Lehmann's bounds on two ¹Σ⁺ levels of LiHe₂H⁶⁺ (line with spacings R, 3R/2 and R, R = 1.25 bohr)

Two electrons move in the continuum around fixed nuclei: Li, H, He(1) and He(2) lie on a line in that order, with spacings R, 3R/2 and R, where R = 1.25. In atomic units Ĥ = h₁ + h₂ + 1/r₁₂, with h = −∇²/2 − 3/r_Li − 1/r_H − 2/r_He(1) − 2/r_He(2). Energies omit the nuclear repulsion, 3/1.25 + 4/1.25 + 2/1.875 + 2/3.125 + 6/3.125 + 6/4.375 ≈ 10.598. The point group is C∞v, of whose rotations about the z axis only multiples of 45° are used to sort the states. In the sector ¹Σ⁺ (totally symmetric), the levels are E₀ ≤ E₁ ≤ …, with each multiplet counted once. Enclose the lowest few together.

Energy bounds are rounded outwards (lower ones and ρ down, upper ones up), and certified gaps are rounded up. The height above E₀ and its percentage come from the printed bounds.

The states of h below −1.6 are counted by the eigenvalues above 1 of its Birman–Schwinger kernel. Expanding that in 2024 Sturmians, with a bound on the rest, shows that eigenvalue number 24 is at most 0.976, so there are only 23: 9×σ + 5×π + 2×δ. Gaussian orbitals |i⟩ approximate those, and 4×σ + 3×π more allow for correlation. Bounds on their residuals prove h ≥ Σ eᵢ|i⟩⟨i| − 1.6(1 − P), where P projects on all 33. These are the main ones used below, with their radius about the centre of charge, their mean inverse distance from each kind of centre (which shows where they sit) and their e:

orbital | √⟨r²⟩ | ⟨1/r_Li⟩ | ⟨1/r_H⟩ | ⟨1/r_He(1)⟩ | ⟨1/r_He(2)⟩ | e
1σ | 2.05 | 2.96 | 0.85 | 0.33 | 0.23 | −6.434
2σ | 1.69 | 0.29 | 0.47 | 1.78 | 1.22 | −5.261
3σ | 1.90 | 0.43 | 0.74 | 0.94 | 1.32 | −4.137
4σ | 1.70 | 0.74 | 1.18 | 0.85 | 0.74 | −3.693
5σ | 2.7 | 0.64 | 0.58 | 0.44 | 0.30 | −2.548

Without repulsion a configuration has its bare energy, the sum of its e. A state with an electron outside P is only known to lie above −6.434 − 1.6 = −8.034, a ceiling on every bound from these orbitals. Bazley's projection restores part of the repulsion: by Cauchy–Schwarz, 1/r₁₂ is at least the operator that is (Q r₁₂ Q)⁻¹ on a set Q of configurations and 0 elsewhere, so that replacement lowers every level.

Alone in Q, a configuration is lifted by 1/⟨r₁₂⟩, which is less than its true ⟨1/r₁₂⟩, while the others stay at their bare energies. The lowest few are:

sector | configuration | bare | ⟨r₁₂⟩ | bare + 1/⟨r₁₂⟩ | ⟨1/r₁₂⟩
¹Σ⁺ | (1σ)² | −6.434 − 6.434 = −12.868 | 0.7421 | −11.52 | 1.85
¹Σ⁺ | 1σ 2σ | −6.434 − 5.261 = −11.695 | 3.496 | −11.41 | 0.301
¹Σ⁺ | 1σ 3σ | −6.434 − 4.137 = −10.571 | 3.201 | −10.26 | 0.436
¹Σ⁺ | (2σ)² | −5.261 − 5.261 = −10.522 | 1.122 | −9.63 | 1.19
¹Σ⁺ | 1σ 4σ | −6.434 − 3.693 = −10.127 | 2.222 | −9.68 | 0.750
¹Σ⁺ | 2σ 3σ | −5.261 − 4.137 = −9.398 | 1.390 | −8.68 | 1.05
¹Σ⁺ | 1σ 5σ | −6.434 − 2.548 = −8.982 | 2.278 | −8.54 | 0.648

That projection supplies a ρ ≤ Eₙ. Take the lowest n Ritz functions ψ of K correlated Gaussians, with upper bounds λ and residuals r = (Ĥ − λ)ψ. If their matrix of (Ĥ − x)(Ĥ − ρ) has k negative eigenvalues, then at least k levels lie between x and ρ, so Eₙ₋ₖ > x. That is Lehmann's bound. Even with half its kinetic energy, h is certified to stay above −14. So with T the electrons' kinetic energy and any s > 0, Ĥ + c ≥ (T + s)/2 for c = 28 + s/2. Dividing the product by Ĥ + c gives a weighted bound, in which (ρ + c)μ takes the place of ‖r‖² when x is near λ, for a certified μ ≥ 2⟨r|(T + s)⁻¹|r⟩. For comparison, "one by one" estimates the gap from applying that to single functions from the top down, each taking as its ρ the better of the result for the level above and Bazley's bound on it.

¹Σ⁺ has 13·14/2 (σ⊗σ) + 8·9/2 (π⊗π) + 2·3/2 (δ⊗δ) = 130 configurations. With Q made from the lowest orbitals:

orbitals | size of Q | E₀ ≥ | E₁ ≥ | E₂ ≥
1 | 1 | −11.695 | −11.521 | −10.571
2 | 3 | −11.522 | −11.407 | −10.571
3 | 6 | −11.519 | −11.398 | −10.242
4 | 10 | −11.499 | −11.396 | −10.230
8 | 13 | −11.495 | −11.396 | −10.230
11 | 31 | −11.467 | −11.393 | −10.227
23 | 63 | −11.456 | −11.391 | −10.227
27 | 90 | −11.413 | −11.361 | −10.226
33 | 130 | −11.407 | −11.332 | −10.223

Take n = 2, ρ = −10.223, s = 10 and c = 33. In brackets is each Ritz value's gap to its weighted lower bound, with both rounded outwards:

K | λ₀ | λ₁ | seconds
8 | −11.228 (4.112) | −11.061 (3.626) | 0.2
16 | −11.345 (1.429) | −11.138 (1.507) | 0.5
32 | −11.379 (0.408) | −11.164 (0.285) | 1.0
64 | −11.389 (0.045) | −11.169 (0.051) | 2.3
128 | −11.3906 (0.0052) | −11.1703 (0.0045) | 7.0
256 | −11.39079 (0.00055) | −11.17040 (0.00043) | 31

At K = 256, the certified gaps compare with the estimates from the matrix's diagonal alone:

level | ‖r‖²/(ρ − λ) | unweighted gap | μ(ρ + c)/(ρ − λ) | weighted gap | one by one
E₀ | 0.763/1.16779 ≈ 0.65 | 0.66 | 2.77×10⁻⁵·22.777/1.16779 ≈ 0.00054 | 0.00055 | 0.0027
E₁ | 0.753/0.94740 ≈ 0.79 | 0.80 | 1.75×10⁻⁵·22.777/0.94740 ≈ 0.00042 | 0.00043 | 0.00042

level | leading configurations (uncertified) | best enclosure | height above E₀
E₀ | 1σ 2σ 98% | [−11.39134, −11.39079] | —
E₁ | (1σ)² 94% | [−11.17083, −11.17040] | [0.21996, 0.22094] (±0.22%)